Tangent bounds for a 3D quantum dot with 18 electrons (10 up, 8 down) at coupling 8

In the 3D continuum and in oscillator units, 18 electrons (10 up, 8 down) have H = Σ (pᵢ² + rᵢ²)/2 + Σ 8/rᵢⱼ, with 153 pairs. Bound the lowest energy E.

Final and intermediate bounds are rounded outwards (lower ones down, upper ones up), with their coefficients rounded in the safe direction. Gaps come from the printed bounds.

1. No repulsion. The shells hold 1, 3, 6 up and 1, 3, 4 down, with 26 quanta in all, so E ≥ 26 + 27 = 53.

2. One tangent. 1/r is convex in r², so 1/r ≥ 3/(2d) − r²/(2d³) for any d > 0, which leaves a solvable oscillator. The sum of rᵢⱼ² is the particle number times the sum of squared distances from the centre of mass, so only the relative modes soften, to a frequency Ω. Here Ω² = 1 − 144/d³ and the constant is 1836/d. Filling shells, the relative modes give at least (103/2)Ω. At and near the optimized d:
d = 5.3: Ω = √(1 − 144/5.3³) ≥ 0.1809 and E ≥ 3/2 + (103/2)·0.1809 + 1836/5.3 ≥ 357.2
d = 6.7: Ω = √(1 − 144/6.7³) ≥ 0.7219 and E ≥ 3/2 + (103/2)·0.7219 + 1836/6.7 ≥ 312.7

3. Onsager's smearing. Smear each electron over a ball of radius 0.38R, which can only lower the repulsion, and add an opposite ball of charge 18 and radius R at their centre of mass. The field's energy is positive, a ball's own is 0.6Q²/radius, and the big one's potential at a distance s is at least 18(3R² − s²)/(2R³). So Σ 1/rᵢⱼ ≥ C/R − Σ rᵢⱼ²/(2R³), with C = 1.5·18² − 0.3·18²·0.38² − 0.6·18² − 0.6·18/0.38 ≥ 249.1, where step 2 had 229.5.
R = 5.3: Ω = √(1 − 144/5.3³) ≥ 0.1809 and E ≥ 3/2 + (103/2)·0.1809 + 1992.8/5.3 ≥ 386.8

4. A determinant. Fill the unit oscillator's orbitals, labelled by Cartesian quanta: (0,0,0) (1,0,0) (0,1,0) (0,0,1) (2,0,0) (1,1,0) (1,0,1) (0,2,0) (0,1,1) (0,0,2) for spin up; (0,0,0) (1,0,0) (0,1,0) (0,0,1) (1,1,0) (1,0,1) (0,2,0) (0,1,1) for spin down. The pair distribution follows from the form factors ⟨a|e^(ik·r)|b⟩, quoted without e^(−x/2), where x = k²/2. Each mode contributes the Laguerre polynomial Lₙ(y) on the diagonal, and the squared modulus (m!/n!)y^(n−m)[Lₘ^(n−m)(y)]² between m < n quanta, with y half the square of that component of k.
Averaged over directions, the square of the diagonal form factors' sum is 324 − 312x + 1564x²/15 − 1472x³/105 + 208x⁴/315.
Exchange removes the sum of all squared moduli, 10 + 5x² − x³ + x⁴/4 (spin up) and 8 + 47x²/15 − 13x³/35 + 139x⁴/1260 (spin down).
Halving the rest, Σ⟨e^(ik·rᵢⱼ)⟩ = (153 − 156x + 721x²/15 − 664x³/105 + 0.15x⁴)e^(−x). By Fourier transformation, xʲe^(−x) adds to ⟨rˢ⟩ the Gaussian's value times (−s/2)(1 − s/2)…(j − 1 − s/2).
In Σ⟨1/rᵢⱼ⟩ the powers of x count as 1, 1/2, 3/4, 15/8, … times √(2/π), which gives (153 − 78 + 36.05 − 83/7 + 63/64)·√(2/π) ≤ 79.930.
No particle can lose a quantum, so the centre of mass is in its ground state, and the relative motion has the oscillator energy 26 + 51/2 = 103/2, half of it kinetic.

5. The upper bound. Stretching only the relative coordinates by t gives ⟨H⟩ ≤ 3/2 + 103/(4t²) + 103t²/4 + 639.44/t. At t = 2.34, E ≤ 420.5.

Result: 386.8 ≤ E ≤ 420.5. Relative to the trial energy's rise above step 1, 367.5, the gaps are 17.2% (one tangent) and 9.2% (Onsager). The trial state's pairs have an rms distance of 2.34·√(18·(103/2)/153) ≈ 5.76 and a mean 1/r of 0.223, where step 2's tangent at d = 5.3 credits them with 0.172.

The smearing and the same determinant at other couplings, with gaps relative to the upper bound's rise above 53:
Coupling 1.6: 145.38 ≤ 3/2 + (103/2)·√(1 − 28.8/3.36³) + 398.56/3.36 ≤ E ≤ 3/2 + (103/4)(1.47² + 1/1.47²) + 127.888/1.47 ≤ 156.06, a gap of 10.4%
Coupling 4.8: 279.12 ≤ 3/2 + (103/2)·√(1 − 86.4/4.54³) + 1195.68/4.54 ≤ E ≤ 3/2 + (103/4)(2² + 1/2²) + 383.664/2 ≤ 302.77, a gap of 9.5%
Coupling 12: 503.6 ≤ 3/2 + (103/2)·√(1 − 216/6.05³) + 2989.2/6.05 ≤ E ≤ 3/2 + (103/4)(2.7² + 1/2.7²) + 959.16/2.7 ≤ 548.0, a gap of 9.0%
Coupling 20: 704.6 ≤ 3/2 + (103/2)·√(1 − 360/7.14³) + 4982/7.14 ≤ E ≤ 3/2 + (103/4)(3.2² + 1/3.2²) + 1598.6/3.2 ≤ 767.3, a gap of 8.8%
Coupling 40: 1114.9 ≤ 3/2 + (103/2)·√(1 − 720/8.98³) + 9964/8.98 ≤ E ≤ 3/2 + (103/4)(4² + 1/4²) + 3197.2/4 ≤ 1214.5, a gap of 8.6%